Consistent marginals for the spin-(1, ½) XXZ bond-alternating chain with a field along z and a field along x

Each cell n ∈ ℤ has spins aₙ and bₙ of lengths 1 and ½ (ħ = 1), and

H = Σₙ [−(aˣₙbˣₙ + aʸₙbʸₙ) + 0.5 (aᶻₙbᶻₙ + bˣₙaˣₙ₊₁ + bʸₙaʸₙ₊₁) − 0.25 bᶻₙaᶻₙ₊₁ − 0.75 (aᶻₙ + bᶻₙ) − 0.5 (aˣₙ + bˣₙ)].

Bound the ground-state energy per cell, e, by requiring a cluster's density matrix to look translation invariant.

Gaps and percentages come from the printed, rounded numbers, unless stated otherwise.

On the consecutive sites a₁, b₁, a₂, sharing each term equally among its copies gives

K = −(aˣ₁bˣ₁ + aʸ₁bʸ₁) + (1/2) (aᶻ₁bᶻ₁ + bˣ₁aˣ₂ + bʸ₁aʸ₂) − (1/4) (bᶻ₁aᶻ₂ + aˣ₁ + aˣ₂) − (3/8) (aᶻ₁ + aᶻ₂) − (3/4) bᶻ₁ − (1/2) bˣ₁,

whose translates add up to H. The lowest of the 18 levels of K is −1.7276. So e ≥ −1.728 (bounds are verified and rounded outwards). Averaged over translations, the true state has the same reduced density matrix (marginal) on a₁ and a₂, and minimizing ⟨K⟩ under that condition raises the bound to −1.566. To see what matters, each row below requires one more operator to have the same mean on all its copies in the cluster. Each was picked for its gain and simplicity, from up to 13 tried at that step. Any last rows that gained almost nothing are left out.

operator | copies' means in the previous optimal density matrix | e ≥ | part of the full gain so far | lost if only this row is dropped (from unrounded values)
aᶻₙ | 0.27, 0.96 | −1.582 | 90% | 49%
aˣₙ | 0.56, 0.74 | −1.576 | 94% | 7%
(aˣₙ)² | 0.75, 0.63 | −1.571 | 97% | 3%

The multipliers of these conditions add terms that cancel between translates. Rounded, they give the certificate

K′ = −(aˣ₁bˣ₁ + aʸ₁bʸ₁) + 0.5 aᶻ₁bᶻ₁ + 0.5 (bˣ₁aˣ₂ + bʸ₁aʸ₂) − 0.25 bᶻ₁aᶻ₂ − 0.7 aᶻ₁ − 0.05 aᶻ₂ − 0.75 bᶻ₁ − 0.3 aˣ₁ − 0.2 aˣ₂ − 0.5 bˣ₁ + 0.1 (aˣ₁)² − 0.1 (aˣ₂)².

The lowest of the 18 levels of K′ is −1.5753. So e ≥ −1.576. The last row's −1.571 uses the multipliers before rounding, and the full −1.566 uses all the conditions, in separate certificates.

On a₁…b₂, equal shares give −1.5811, and equal marginals on a₁b₁ and a₂b₂ give −1.5519.

operator | copies' means in the previous optimal density matrix | e ≥ | part of the full gain so far | lost if only this row is dropped (from unrounded values)
(aˣₙ)² | 0.81, 0.70 | −1.5749 | 21% | 0.2%
bˣₙ | 0.29, 0.38 | −1.5713 | 34% | 60%
aˣₙ | 0.66, 0.56 | −1.5636 | 60% | 43%
aᶻₙ | 0.58, 0.49 | −1.5567 | 84% | 10%
(aᶻₙ)² | 0.563, 0.612 | −1.5529 | 97% | 0.7%
aˣₙbᶻₙ | 0.153, 0.169 | −1.5528 | 97% | 1%
aᶻₙbᶻₙ | −0.128, −0.132 | −1.5525 | 98% | 0.9%

Rounded, the multipliers of these conditions give

K″ = −0.5 (aˣ₁bˣ₁ + aʸ₁bʸ₁) − 0.5 (aˣ₂bˣ₂ + aʸ₂bʸ₂) + 0.37 aᶻ₁bᶻ₁ + 0.13 aᶻ₂bᶻ₂ + 0.5 (bˣ₁aˣ₂ + bʸ₁aʸ₂) − 0.25 bᶻ₁aᶻ₂ − 0.21 aᶻ₁ − 0.54 aᶻ₂ − 0.375 bᶻ₁ − 0.375 bᶻ₂ + 0.02 aˣ₁ − 0.52 aˣ₂ − 0.77 bˣ₁ + 0.27 bˣ₂ + 0.02 (aˣ₁)² − 0.02 (aˣ₂)² − 0.04 (aᶻ₁)² + 0.04 (aᶻ₂)² − 0.11 aˣ₁bᶻ₁ + 0.11 aˣ₂bᶻ₂.

The lowest of the 36 levels of K″ is −1.5530. So e ≥ −1.5530. The last row's −1.5525 uses the multipliers before rounding, and the full −1.5519 uses all the conditions, in separate certificates.

Matrix-product states of bond dimension χ give e ≤ −1.5408 (χ = 2), −1.5431 (χ = 4) and −1.5432 (χ = 8 to 32). The best product state found has −1.4003, so the correlation energy is about 0.1429. The table's three lower bounds impose no condition, equal means for the terms of H, and equal marginals. The gap from the third to −1.5432 is given relative to the correlation energy.

best cluster tried of each length | states | no condition | terms of H | marginals | gap | time
a₁b₁a₂ | 18 | −1.728 | −1.576 | −1.566 | 16% | 0.02 s
a₁…b₂ | 36 | −1.5811 | −1.5524 | −1.5519 | 6.1% | 0.04 s
a₁…a₃ | 108 | −1.642 | −1.5483 | −1.5454 | 1.5% | 0.2 s
b₁…a₄ | 216 | −1.731 | −1.5458 | −1.5445 | 0.91% | 1 s

Hence −1.5445 ≤ e ≤ −1.5432. The lower bound comes from the marginals on b₁…a₄, by a separate certificate that is not printed. On b₁…a₄, operators outside H close 50% of the gap left at −1.5458.

uncertified mean (a selection) | optimum on 3 spins | on 6 | trial state
aˣₙbˣₙ + aʸₙbʸₙ | 0.572 | 0.576 | 0.576
aᶻₙbᶻₙ | −0.127 | −0.122 | −0.123
bˣₙaˣₙ₊₁ + bʸₙaʸₙ₊₁ | 0.043 | 0.114 | 0.124
bᶻₙaᶻₙ₊₁ | 0.086 | 0.075 | 0.076
aᶻₙ | 0.550 | 0.528 | 0.529
bᶻₙ | 0.063 | 0.077 | 0.076
aˣₙ | 0.618 | 0.637 | 0.640
bˣₙ | 0.323 | 0.346 | 0.349

The optimum has entropy 0.49 bits on a₁b₁a₂ but 0.64 on a₁, a drop that no translation-invariant state can have. On b₁…a₄ the drop is 0.63 bits.

With coefficient g on O = aˣₙ + bˣₙ, equal marginals within a₁…a₃ and freshly optimized trial states with χ ≤ 16 give:

g | e ≥ | e ≤ | product state | gap | ⟨O⟩ at the optimum | in the trial state
−0.25 | −1.3524 | −1.3467 | −1.2006 | 3.9% | 0.517 | 0.536
−0.5 | −1.5454 | −1.5432 | −1.4003 | 1.5% | 0.980 | 0.989
−0.75 | −1.81946 | −1.81865 | −1.69891 | 0.68% | 1.183 | 1.186
−1 | −2.12813 | −2.12776 | −2.02274 | 0.35% | 1.277 | 1.278
−1.5 | −2.79195 | −2.79184 | −2.70694 | 0.13% | 1.366 | 1.367